Proving Temple's hypothesis for ¹Σg⁺, ³Σu⁺ and ¹Σu⁺ in Be₄¹⁴⁺ (line with spacings R, 3R/2 and R, R = 0.8 bohr)

Two electrons move in the continuum around fixed nuclei: Be(1), Be(2), Be(3) and Be(4) lie on a line in that order, with spacings R, 3R/2 and R, where R = 0.8. In atomic units Ĥ = h₁ + h₂ + 1/r₁₂, with h = −∇²/2 − 4/r_Be(1) − 4/r_Be(2) − 4/r_Be(3) − 4/r_Be(4). Energies omit the nuclear repulsion, 2·16/0.8 + 16/1.2 + 2·16/2 + 16/2.8 ≈ 75.048. The point group is D∞h, of whose rotations about the z axis only multiples of 45° are used to sort the states. In each of the sectors ¹Σg⁺ (totally symmetric), ³Σu⁺ (transforming like z) and ¹Σu⁺, the levels are E₀ ≤ E₁ ≤ …, with each multiplet counted once. How much repulsion must a bound on E₁ keep for Temple's inequality to bound E₀?

Bounds are rounded outwards (lower ones and ρ down, upper ones up). Gaps and widths come from the printed numbers, and the gaps are rounded up.

For a normalized ψ of K symmetrized correlated Gaussians, λ = ⟨Ĥ⟩ is an upper bound and r = (Ĥ − λ)ψ is the residual. If λ < ρ ≤ E₁, then (Ĥ − E₀)(Ĥ − ρ) ≥ 0, which gives Temple's E₀ ≥ λ − ‖r‖²/(ρ − λ). Even with half its kinetic energy, h is certified to stay above −34. So with T the electrons' kinetic energy and any s > 0, Ĥ + c ≥ (T + s)/2 for c = 68 + s/2. Dividing the product by Ĥ + c discounts the residual's short wavelengths, and gives the weighted bound E₀ ≥ λ − μ(ρ + c)/(ρ − λ) for a certified μ ≥ 2⟨r|(T + s)⁻¹|r⟩. Both norms are rounded up far enough to cover the rounding of λ.

The states of h below −6.2 are counted by the eigenvalues above 1 of its Birman–Schwinger kernel. Expanding that in 2024 Sturmians, with a bound on the rest, shows that eigenvalue number 24 is at most 0.989, so there are only 23: 5×σg + 4×σu + 3×πu + 2×πg + δg + δu. Gaussian orbitals |i⟩ approximate those, and 2×σg + πg + σu more allow for correlation. Bounds on their residuals prove h ≥ Σ eᵢ|i⟩⟨i| − 6.2(1 − P), where P projects on all 28. These are the main ones used below, with their radius about the centre of charge, their mean inverse distance from each kind of centre (which shows where they sit) and their e:

orbital | √⟨r²⟩ | ⟨1/r_Be(1)⟩ | ⟨1/r_Be(2)⟩ | e
1σg | 0.868 | 1.10 | 2.17 | −18.915
1σu | 0.954 | 1.24 | 2.10 | −18.532
2σg | 1.28 | 1.97 | 1.22 | −15.707
2σu | 1.28 | 1.94 | 1.44 | −15.259
3σg | 0.95 | 0.84 | 1.47 | −10.251
4σg | 1.3 | 0.84 | 0.98 | −8.747

Without repulsion a configuration has its bare energy, the sum of its e. A state with an electron outside P is only known to lie above −18.915 − 6.2 = −25.115, a ceiling on every bound from these orbitals. Bazley's projection restores part of the repulsion: by Cauchy–Schwarz, 1/r₁₂ is at least the operator that is (Q r₁₂ Q)⁻¹ on a set Q of configurations and 0 elsewhere, so that replacement lowers every level. A bound is set either by an eigenvalue of the matrix inside Q or by something left outside. Q starts from the lowest two configurations. Each later step adds the lowest one outside if that holds the bound down, and otherwise the one that gains most at that step. The first few give a certificate: with their bare energies D on a diagonal and a rounded matrix M ≥ Q r₁₂ Q, completing squares in D + M⁻¹ − x leaves as many negative ones as there are eigenvalues below x. That is done with the exact M⁻¹ and shown rounded, without terms under 0.0005, and rounding M and x can leave it a little below the table's row for the same configurations. The conclusions use each table's last row, and not these short certificates. Each table also shows how far below λ the two bounds on E₀ fall with that ρ, rounded up.

¹Σg⁺ has 7·8/2 (σg⊗σg) + 5·6/2 (σu⊗σu) + 3·4/2 (πu⊗πu) + 3·4/2 (πg⊗πg) + 1·2/2 (δg⊗δg) + 1·2/2 (δu⊗δu) = 57 configurations. With K = 256 (95 s), λ = −36.849824, ‖r‖² = 2.24, s = 10, c = 73 and μ = 2.65×10⁻⁵.

added to Q | its bare energy | ρ set by | ρ | ρ − λ | Temple gap | weighted gap
nothing |  | (1σu)² | −37.064 | −0.214176 | no bound | no bound
(1σg)² | −18.915 − 18.915 = −37.830 | Q's matrix | −36.894 | −0.044176 | no bound | no bound
(1σu)² | −18.532 − 18.532 = −37.064 | Q's matrix | −35.722 | 1.127824 | 1.99 | 0.000876
1σu 2σu | −18.532 − 15.259 = −33.791 | Q's matrix | −35.685 | 1.164824 | 1.93 | 0.000849
1σg 3σg | −18.915 − 10.251 = −29.166 | Q's matrix | −35.636 | 1.213824 | 1.85 | 0.000816
(2σu)² | −15.259 − 15.259 = −30.518 | Q's matrix | −35.619 | 1.230824 | 1.82 | 0.000805
(2σg)² | −15.707 − 15.707 = −31.414 | Q's matrix | −35.580 | 1.269824 | 1.77 | 0.000781
all 57 |  | Q's matrix | −35.500 | 1.349824 | 1.66 | 0.000737

In this order it takes two configurations to lift ρ above λ. For the first three, with x = −35.686:

rows of M | rows of M⁻¹, to four decimals | diagonal of D + M⁻¹ − x
1.068  −0.498  0.077 | 1.1720  0.5118  0.0411 | −0.9720
−0.498  1.163  −0.281 | 0.5118  1.1306  0.2136 | −0.2474
0.077  −0.281  1.303 | 0.0411  0.2136  0.8111 | 2.7061

The quadratic form is about 2.706(v₃ + 0.015v₁ + 0.079v₂)² − 0.973(v₁ − 0.523v₂)² + 0.0016v₂². Outside Q nothing is below 1σg 2σg at −34.622, so E₁ ≥ −35.686, against the table's −35.685.

³Σu⁺ has 7·5 (σg⊗σu) + 3·3 (πu⊗πg) + 1·1 (δg⊗δu) = 45 configurations. With K = 256 (89 s), λ = −36.767056, ‖r‖² = 1.54, s = 10, c = 73 and μ = 1.19×10⁻⁵.

added to Q | its bare energy | ρ set by | ρ | ρ − λ | Temple gap | weighted gap
nothing |  | 1σu 2σg | −34.24 | 2.527056 | 0.610 | 0.000183
1σg 1σu | −18.915 − 18.532 = −37.447 | 1σu 2σg | −34.24 | 2.527056 | 0.610 | 0.000183
1σu 2σg | −18.532 − 15.707 = −34.239 | 1σg 2σu | −34.18 | 2.587056 | 0.596 | 0.000179
1σg 2σu | −18.915 − 15.259 = −34.174 | Q's matrix | −33.67 | 3.097056 | 0.498 | 0.000152
2σg 2σu | −15.707 − 15.259 = −30.966 | Q's matrix | −33.64 | 3.127056 | 0.493 | 0.000150
1σu 3σg | −18.532 − 10.251 = −28.783 | Q's matrix | −33.63 | 3.137056 | 0.491 | 0.000150
1σu 4σg | −18.532 − 8.747 = −27.279 | Q's matrix | −33.63 | 3.137056 | 0.491 | 0.000150
all 45 |  | Q's matrix | −33.61 | 3.157056 | 0.488 | 0.000149

Dropping the repulsion already gives ρ > λ. For the first three, with x = −33.666:

rows of M | rows of M⁻¹, to four decimals | diagonal of D + M⁻¹ − x
1.617  −0.372  0.274 | 0.6629  0.1351  −0.0792 | −3.1181
−0.372  1.520  −0.522 | 0.1351  0.7817  0.2643 | 0.2087
0.274  −0.522  1.404 | −0.0792  0.2643  0.8260 | 0.3180

The quadratic form is about −3.118(v₁ − 0.043v₂ + 0.025v₃)² + 0.320(v₃ + 0.815v₂)² + 0.0019v₂². Outside Q nothing is below 2σg 2σu at −30.966, so E₁ ≥ −33.666.

¹Σu⁺ has 7·5 (σg⊗σu) + 3·3 (πu⊗πg) + 1·1 (δg⊗δu) = 45 configurations. With K = 256 (95 s), λ = −35.409632, ‖r‖² = 1.90, s = 10, c = 73 and μ = 2.57×10⁻⁵.

added to Q | its bare energy | ρ set by | ρ | ρ − λ | Temple gap | weighted gap
nothing |  | 1σu 2σg | −34.239 | 1.170632 | 1.63 | 0.000851
1σg 1σu | −18.915 − 18.532 = −37.447 | 1σu 2σg | −34.239 | 1.170632 | 1.63 | 0.000851
1σu 2σg | −18.532 − 15.707 = −34.239 | 1σg 2σu | −34.174 | 1.235632 | 1.54 | 0.000808
1σg 2σu | −18.915 − 15.259 = −34.174 | Q's matrix | −33.683 | 1.726632 | 1.11 | 0.000586
1σu 3σg | −18.532 − 10.251 = −28.783 | Q's matrix | −33.668 | 1.741632 | 1.10 | 0.000581
2σg 2σu | −15.707 − 15.259 = −30.966 | Q's matrix | −33.660 | 1.749632 | 1.09 | 0.000578
1σu 4σg | −18.532 − 8.747 = −27.279 | Q's matrix | −33.657 | 1.752632 | 1.09 | 0.000577
all 45 |  | Q's matrix | −33.650 | 1.759632 | 1.08 | 0.000575

Dropping the repulsion already gives ρ > λ. For the first three, with x = −33.684:

rows of M | rows of M⁻¹, to four decimals | diagonal of D + M⁻¹ − x
0.622  −0.021  0.165 | 1.6756  −0.1153  −0.2707 | −2.0874
−0.021  1.263  −0.668 | −0.1153  1.0933  0.5738 | 0.5383
0.165  −0.668  1.306 | −0.2707  0.5738  1.0934 | 0.6034

The quadratic form is about −2.087(v₁ + 0.055v₂ + 0.130v₃)² + 0.638(v₃ + 0.922v₂)² + 0.0018v₂². Outside Q nothing is below 2σg 2σu at −30.966, so E₁ ≥ −33.684, against the table's −33.683.

Below, E₀ is enclosed by λ and the smallest gap. Separate Ritz calculations bound E₁ from above. The width of E₀'s enclosure is given relative to the ionization energy (the ion's ground energy, from a separate trial function, less this level's upper bound: −18.911 + 36.849 = 17.938 for ¹Σg⁺, −18.911 + 36.767 = 17.856 for ³Σu⁺, −18.911 + 35.409 = 16.498 for ¹Σu⁺).

sector | leading configurations of E₀ → E₁ (uncertified) | E₀ | width | E₁ | E₁ − E₀
¹Σg⁺ | (1σg)² (72%) → (1σu)² (71%) | [−36.850561, −36.849824] | 0.0041% | [−35.5, −35.279] | [1.349, 1.572]
³Σu⁺ | 1σg 1σu (over 99%) → 1σu 2σg (57%) | [−36.767205, −36.767056] | 0.00083% | [−33.61, −33.587] | [3.157, 3.181]
¹Σu⁺ | 1σg 1σu (96%) → 1σu 2σg (54%) | [−35.410207, −35.409632] | 0.0035% | [−33.65, −33.621] | [1.759, 1.790]

The lowest triplet is ³Σu⁺, as the same methods give ³Σg⁺ ≥ −33.892, ³Πu ≥ −28.894, ³Πg ≥ −28.562 and at least −25.716 in every other sector.